Two-sided bounds on the three lowest triplet M = 0⁺ levels of charges −1, −1, +3/2 with masses 1, 1, ∞ in a plane

Particles 1, 2 and 3 have charges −1, −1, +3/2 and masses 1, 1, ∞, and move in a continuous plane, with 1/r potentials. The first two are identical, with spin ½. With ħ = 1,
H = p₁²/2 + p₂²/2 − 1.5/r₁ − 1.5/r₂ + 1/r₁₂,
where r₁ and r₂ are measured from particle 3.
The triplet M = 0⁺ sector has angular momentum 0, even parity under reflection and antisymmetry in the positions of 1 and 2. Its continuum starts at E∞ = −4.5, the 1s energy of the pair (1, 3). Enclose its lowest levels E₁ ≤ E₂ ≤ E₃, relative to the binding energies Bₖ = E∞ − Eₖ.

Bounds and the final ranges are rounded outwards (lower ends down, upper ends up). Gaps, shortfalls and percentages come from the printed numbers, unless stated otherwise.

Dropping the repulsion. Removing the positive term 1/r₁₂ lowers every level and leaves the hydrogenic energies −1.125/(n₁ − ½)² − 1.125/(n₂ − ½)², of which those with both particles above 1s lie in the continuum. So E₁ ≥ −5.00000 (1s2s), E₂ ≥ −4.68000 (1s3s), E₃ ≥ −4.59184 (1s4s) and E₄ ≥ −4.55556 (1s5s). These products are antisymmetrized. The radial functions begin 1s ∝ exp(−3r), 2s ∝ (1 − 2r) exp(−r), 3s ∝ (1 − 2.4r + 0.72r²) exp(−0.6r), 4s ∝ (1 − (18/7)r + 1.10r² − 0.105r³) exp(−(3/7)r) and 5s ∝ (1 − (8/3)r + (4/3)r² − 0.198r³ + 0.00823r⁴) exp(−(1/3)r).

Bazley's projection. Part of the repulsion can be put back: summed over the lowest j of these states, Cauchy–Schwarz gives 1/r₁₂ ≥ Σ |m⟩(D⁻¹)ₘₙ⟨n| with Dₘₙ = ⟨m|r₁₂|n⟩. For 1s2s, 1s3s, 1s4s and 1s5s,
D ≈ [2.36, −0.738, −0.317, −0.193; −0.738, 6.34, −1.83, −0.762; −0.317, −1.83, 12.3, −3.34; −0.193, −0.762, −3.34, 20.3],
D⁻¹ ≈ [0.446, 0.0599, 0.0232, 0.0103; 0.0599, 0.175, 0.0309, 0.0122; 0.0232, 0.0309, 0.0909, 0.0163; 0.0103, 0.0122, 0.0163, 0.0525],
whose diagonal keeps 85%, 84%, 82% and 76% of their mean repulsions 0.524, 0.209, 0.111 and 0.0688. Adding such a matrix, unrounded, to the j energies and diagonalizing gives the bounds below, for some of the j tried. States left out keep their energies, and are named in brackets where they set a bound.
j | up to | E₁ ≥ | E₂ ≥ | E₃ ≥ | E₄ ≥
1 | 1s2s | −4.68000 (1s3s) | −4.59184 (1s4s) | −4.57708 | −4.55556 (1s5s)
2 | 1s3s | −4.59453 | −4.59184 (1s4s) | −4.55556 (1s5s) | −4.53720 (1s6s)
3 | 1s4s | −4.59453 | −4.55556 (1s5s) | −4.53720 (1s6s) | −4.52663 (1s7s)
4 | 1s5s | −4.59451 | −4.53720 (1s6s) | −4.52708 | −4.52663 (1s7s)
5 | 1s6s | −4.59450 | −4.52708 | −4.52663 (1s7s) | −4.52000 (1s8s)
6 | 1s7s | −4.59449 | −4.52708 | −4.52000 (1s8s) | −4.51558 (1s9s)
8 | 1s9s | −4.59447 | −4.52708 | −4.51262 | −4.51247 (1s10s)
9 | 1s10s | −4.59447 | −4.52708 | −4.51262 | −4.51021 (1s11s)

Temple and Lehmann. Take the bound on E₄ as ρ = −4.51021. No level lies between E₃ and ρ, so (H − E₃)(H + 4.51021) ≥ 0. Any ψ with ⟨H⟩ < −4.51021 and variance σ² then gives E₃ ≥ ⟨H⟩ − σ²/(−4.51021 − ⟨H⟩). Temple's bound uses the third Rayleigh–Ritz function, and Lehmann's the function that maximizes the right-hand side, among
ψ = P(Ω) exp(−3r₁ − 0.24r₂) + P(Ω − 1) exp(−3r₁ − 0.91r₂) + P(Ω − 2) exp(−3.9r₁ − 1.4r₂) − (1 ↔ 2),
where each P(n) is a polynomial of degree n in r₁, r₂, r₁₂ (absent for n < 0). In a plane 1/r isn't square-integrable, so ‖Hψ‖ is finite only if the poles cancel. P is therefore restricted so that each term has the logarithmic slopes −3 in r₁, −3 in r₂ and 1 in r₁₂ at every contact where it doesn't vanish. The last is only a convenience, skipped for equal exponents, since the exchange term puts a node at r₁₂ = 0. The first that qualifies is, to three digits,
(1 − 2.76r₂ + r₁₂ − 2.76r₂r₁₂) exp(−3r₁ − 0.24r₂) − (1 ↔ 2).
For φ = exp(−3r₁ − 0.24r₂), with θᵢ the angle at particle i,
Hφ/φ ≈ −4.5288 − 1.38/r₂ + 1/r₁₂,
[H, r₁₂]φ/φ ≈ −1/r₁₂ + 3 cos θ₁ + 0.24 cos θ₂,
so a factor 1 + r₁₂ cancels φ's pole at r₁₂ = 0. In ψ the exchange term adds a node there, which changes that factor to 1 + (1/3)r₁₂. The table gives the Ritz upper bound, that function's variance, the two lower bounds, and the gap from Lehmann to Ritz.
Ω | terms | Ritz | σ² | Temple | Lehmann | gap/B₃ | seconds
3 | 11 | −4.503 | 0.0309 | – | – | – | 0.8
4 | 31 | −4.51159 | 7.78e-4 | −5.08 | −4.526 | 1.2 | 2
5 | 68 | −4.51213 | 1.648e-4 | −4.598 | −4.51309 | 0.079 | 2
6 | 123 | −4.512194 | 1.29e-5 | −4.5187 | −4.512264 | 0.0057 | 4
7 | 199 | −4.5121989 | 1.19e-6 | −4.51280 | −4.5122063 | 6.1e-4 | 8
8 | 299 | −4.51219915 | 7.72e-8 | −4.512238 | −4.51220012 | 8.0e-5 | 20
Up to Ω = 3 the Ritz value exceeds −4.51021, so no lower bound is given. Interval arithmetic certifies −4.51220012 ≤ E₃ ≤ −4.51219915, and the upper bound gives the scale B₃ ≈ 0.01220.

What mattered for E₃. With the space at Ω = 6 restricted in one way at a time, the unrounded bounds lie this far from the unrounded Ritz value at Ω = 8, in units of B₃:
restriction | terms | Ritz above | Lehmann below
full space | 123 | 3.8e-4 | 0.0053
without exp(−3r₁ − 0.91r₂) | 84 | 0.0014 | 0.12
without exp(−3.9r₁ − 1.4r₂) | 103 | 4.6e-4 | 0.013
Lifting the cusp conditions, at the price of an infinite variance, takes the Ritz excess from 0.049 to 0.013 at Ω = 4 (65 terms), from 0.0054 to 0.0012 at Ω = 5 (111 terms) and from 3.8e-4 to 7.5e-5 at Ω = 6 (175 terms).

Level 2. The lower bound on E₃, rounded down, now serves as ρ = −4.5123, with
ψ = P(Ω) exp(−3r₁ − 0.2r₂) + P(Ω − 1) exp(−3r₁ − 0.98r₂) + P(Ω − 2) exp(−3.9r₁ − 1.6r₂) − (1 ↔ 2). Its first term has Hφ/φ ≈ −4.52 − 1.4/r₂ + 1/r₁₂.
Ω | terms | Ritz | σ² | Temple | Lehmann | gap/B₂ | seconds
2 | 2 | −4.444 | 0.821 | – | – | – | 0.4
3 | 11 | −4.5250 | 0.00615 | −5.01 | −4.5315 | 0.25 | 0.9
4 | 31 | −4.52569 | 8.85e-4 | −4.592 | −4.52655 | 0.033 | 2
5 | 68 | −4.525790 | 1.26e-5 | −4.52673 | −4.525856 | 0.0026 | 3
6 | 123 | −4.5257915 | 2.92e-7 | −4.525814 | −4.5257962 | 1.8e-4 | 5
7 | 199 | −4.52579161 | 1.78e-8 | −4.5257930 | −4.52579230 | 2.7e-5 | 8
8 | 299 | −4.52579161 | 3.53e-9 | −4.52579188 | −4.52579179 | 7.0e-6 | 20
Up to Ω = 2 the Ritz value exceeds −4.5123, so no lower bound is given. At Ω = 3, by the unrounded values, Lehmann gives up about 0.0042 in ⟨H⟩ to cut σ² from 0.00615 to 9.05e-5. So −4.52579179 ≤ E₂ ≤ −4.52579161, and the upper bound gives the scale B₂ ≈ 0.02579.

Lehmann's bound on E₂ at Ω = 6, with other proved values of ρ, each rounded down, and its shortfall from the upper bound −4.52579161:
level that ρ bounds, and how | ρ | E₂ ≥ | shortfall/B₂
E₃, Bazley, j = 6 | −4.52 | −4.5258030 | 4.4e-4
E₃, Bazley, j = 9 | −4.5127 | −4.5257964 | 1.9e-4
E₃, as above | −4.5123 | −4.5257962 | 1.8e-4
Lehmann's method can also skip a level. Bazley gives E₄ ≥ −4.5103, and if (H − E)(H + 4.5103) is negative on a two-dimensional space, then two levels lie in between, so E₂ > E. At Ω = 6 that gives E₂ ≥ −4.5257956, and cuts the shortfall from 1.8e-4 to 1.5e-4 B₂.
Taking E∞ for ρ, as if no level lay between, would return −4.507, which exceeds the upper bound and is false.

Level 1. The lower bound on E₂, rounded down, now serves as ρ = −4.5258, with
ψ = P(Ω) exp(−3r₁ − 0.33r₂) + P(Ω − 1) exp(−3r₁ − 1.2r₂) + P(Ω − 2) exp(−3.9r₁ − 1.5r₂) − (1 ↔ 2). Its first term has Hφ/φ ≈ −4.55445 − 1.335/r₂ + 1/r₁₂.
Ω | terms | Ritz | σ² | Temple | Lehmann | gap/B₁ | seconds
2 | 2 | −4.564 | 0.0371 | −5.54 | −5.12 | 6.4 | 0.2
3 | 11 | −4.5848 | 0.0133 | −4.82 | −4.5914 | 0.076 | 0.6
4 | 31 | −4.58625 | 0.00107 | −4.604 | −4.58669 | 0.0051 | 1
5 | 68 | −4.5863477 | 5.86e-6 | −4.586445 | −4.586376 | 3.3e-4 | 2
6 | 123 | −4.5863480 | 4.61e-7 | −4.5863557 | −4.5863529 | 5.7e-5 | 4
7 | 199 | −4.5863480 | 9.76e-8 | −4.5863497 | −4.5863493 | 1.5e-5 | 7
8 | 299 | −4.586348087 | 2.93e-8 | −4.58634858 | −4.58634842 | 3.9e-6 | 10
At Ω = 3, by the unrounded values, Lehmann gives up about 0.046 in ⟨H⟩ to cut σ² from 0.0133 to 6.72e-4. So −4.58634842 ≤ E₁ ≤ −4.586348087, and the upper bound gives the scale B₁ ≈ 0.08635.

Uncertified moments of three trial functions for E₁:
function | Ritz, Ω = 3 | Lehmann, Ω = 3 | Ritz, Ω = 8
⟨r₁⟩ = ⟨r₂⟩ | 2.516 | 6.327 | 2.452
⟨r₁₂⟩ | 4.714 | 12.33 | 4.587
⟨1/r₁₂⟩ | 0.2756 | 0.09249 | 0.2821

Bazley's slack. At j = 9, with an eigenvector of about 0.835 1s2s − 0.550 1s3s − 0.025 1s4s − 0.020 1s5s + …, the bound E₁ ≥ −4.59447 falls short of the best upper bound by 0.094 B₁. By the unrounded bounds, adding the single state 2s3s recovers 0.0048% of the shortfall and 2p3p 2.2%. These gains needn't add, and these states together recover 2.3%.

What follows. Far out, the outer particle feels −0.5/r, so B = 0.125/ν² defines an effective quantum number ν. The last 3 columns show how far each lower bound falls short of the best upper one, divided by that level's scale.
k | Bₖ | ν | no repulsion | Bazley | Lehmann
1 | 0.086348087 to 0.086348420 | 1.203 to 1.204 | 4.8 | 0.094 | 3.9e-6
2 | 0.02579161 to 0.02579179 | 2.201 to 2.202 | 6.0 | 0.050 | 7.0e-6
3 | 0.01219915 to 0.01220012 | 3.200 to 3.202 | 6.5 | 0.034 | 8.0e-5